Six quantum particles joined as a network of 7 bonds: bounds from springs

Six distinguishable particles of mass 1, except that number 5 has mass 10, move in the two-dimensional continuum at zero total momentum. They are bonded along 12, 15, 23, 25, 26, 34, 45, and H = Σpᵢ²/2mᵢ + Σ_bonds v(r), with ħ = 1. Bound the ground-state energy E for v = ln r and v = r.

Bounds are rounded outwards (lower ones down, upper ones up), and the constants in their formulas in the safe direction. Percentages come from the printed numbers.

If the kinetic energy is at least Σap², with each p conjugate to its bond, then E is at least the sum of the lowest levels e(a) of ap² + v. The naive split divides each particle's 1/2m equally among its bonds. Any springs kr²/2 on the bonds give a split that wastes nothing: if their ground state has ⟨r²⟩ = D on a bond, then a = kD²/2 and p = Σₗ⟨rₗ·r⟩pₗ/⟨r²⟩ (optimized Hall–Post). In the tables D, a and e are rounded down in turn, and sums count each bond of a row. For k = 1 the normal modes' z = ω² solve 10z⁵ − 113z⁴ + 450z³ − 789z² + 608z − 165 = 0, and are 0.617, 1.04, 1.79, 2.87, 4.98, so Σω = ΣD ≈ 7.07.
bonds | naive a | D | a
12 | 1/4 + 1/8 = 3/8 | 1.08312 | 0.58657
15 | 1/4 + 1/60 = 4/15 | 0.81893 | 0.33532
23 | 1/8 + 1/4 = 3/8 | 1.13267 | 0.64147
25 | 1/8 + 1/60 = 17/120 | 0.69212 | 0.23951
26 | 1/8 + 1/2 = 5/8 | 1.29565 | 0.83935
34 | 1/4 + 1/4 = 1/2 | 1.18758 | 0.70517
45 | 1/4 + 1/60 = 4/15 | 0.86103 | 0.37068

For v = ln r, scaling gives e(a) ≥ 0.526508 + (ln a)/2. The best springs obey k ∝ 1/D, solved by iteration (0.04 s) and rounded.
bond | naive e | e at k = 1 | tuned k | D | a | e
12 | 0.0360 | 0.2597 | 0.6 | 1.3130 | 0.5171 | 0.1967
15 | −0.1344 | −0.0199 | 0.84 | 0.9322 | 0.3649 | 0.0224
23 | 0.0360 | 0.3045 | 0.51 | 1.5305 | 0.5973 | 0.2688
25 | −0.4507 | −0.1881 | 1 | 0.7849 | 0.3080 | −0.0624
26 | 0.2915 | 0.4389 | 0.39 | 2.0171 | 0.7933 | 0.4107
34 | 0.1799 | 0.3518 | 0.48 | 1.6343 | 0.6410 | 0.3041
45 | −0.1344 | 0.0302 | 0.75 | 1.0428 | 0.4077 | 0.0778
Summing over bonds gives E ≥ −0.1761 (naive), 1.1771 (k = 1) and 1.2181 (tuned k). Parabolas α + 1.63 kr²/2 that touch v lie above it, so envelope theory gives Σα + Σω ≤ −3.5491 + 5.4897 × √1.63, and E ≤ 3.4597. A Gaussian with variances sD has ⟨H⟩ ≤ 1.3725/s + 3.5 ln s + 1.2161, so E ≤ 1.4397 at s = 0.392. Write it as exp(−ρ²/4s). Any function of this hyperradius ρ sees at most −0.54900∇² + 7 ln ρ − 6.4813 in 10 dimensions, the operator that reproduces those terms, so E ≤ 1.3832. A sum of 50 Gaussians reaches 1.2865 (13 s).
Thus 1.2181 ≤ E ≤ 1.2865. Relative to ⟨T⟩ = 3.5, the three splits fall short by 42%, 3.1% and 2.0%, and the envelope misses by 62%. Tuning the springs closes 37% of the gap left at k = 1.

For v = r, scaling gives e(a) ≥ 1.73721 a^(1/3). The best springs obey k ∝ 1/√D, solved by iteration (0.05 s) and rounded.
bond | naive e | e at k = 1 | tuned k | D | a | e
12 | 1.2527 | 1.45420 | 0.79 | 1.18541 | 0.55505 | 1.42767
15 | 1.1181 | 1.20690 | 0.92 | 0.87050 | 0.34857 | 1.22259
23 | 1.2527 | 1.49822 | 0.76 | 1.28337 | 0.62587 | 1.48598
25 | 0.9056 | 1.07884 | 1 | 0.73289 | 0.26856 | 1.12081
26 | 1.4852 | 1.63870 | 0.69 | 1.54456 | 0.82305 | 1.62802
34 | 1.3788 | 1.54626 | 0.73 | 1.36121 | 0.67630 | 1.52486
45 | 1.1181 | 1.24791 | 0.89 | 0.93287 | 0.38725 | 1.26624
Summing over bonds gives E ≥ 8.5112 (naive), 9.67103 (k = 1) and 9.67617 (tuned k). Parabolas α + 1.23 kr²/2 that touch v lie above it, so envelope theory gives Σα + Σω ≤ 3.5006 + 6.3353 × √1.23, and E ≤ 10.5268. A Gaussian with variances sD has ⟨H⟩ ≤ 1.5839/s + 9.2572 √s, so E ≤ 9.7125 at s = 0.489. Functions of its hyperradius see at most −0.63356∇² + 3.0014 ρ in 10 dimensions, so E ≤ 9.7022. A sum of 50 Gaussians reaches 9.6867 (3.0 s).
Thus 9.67617 ≤ E ≤ 9.6867. Relative to the best upper bound, the three splits fall short by 12%, 0.16% and 0.11%, and the envelope misses by 8.7%. Tuning the springs closes 33% of the gap left at k = 1.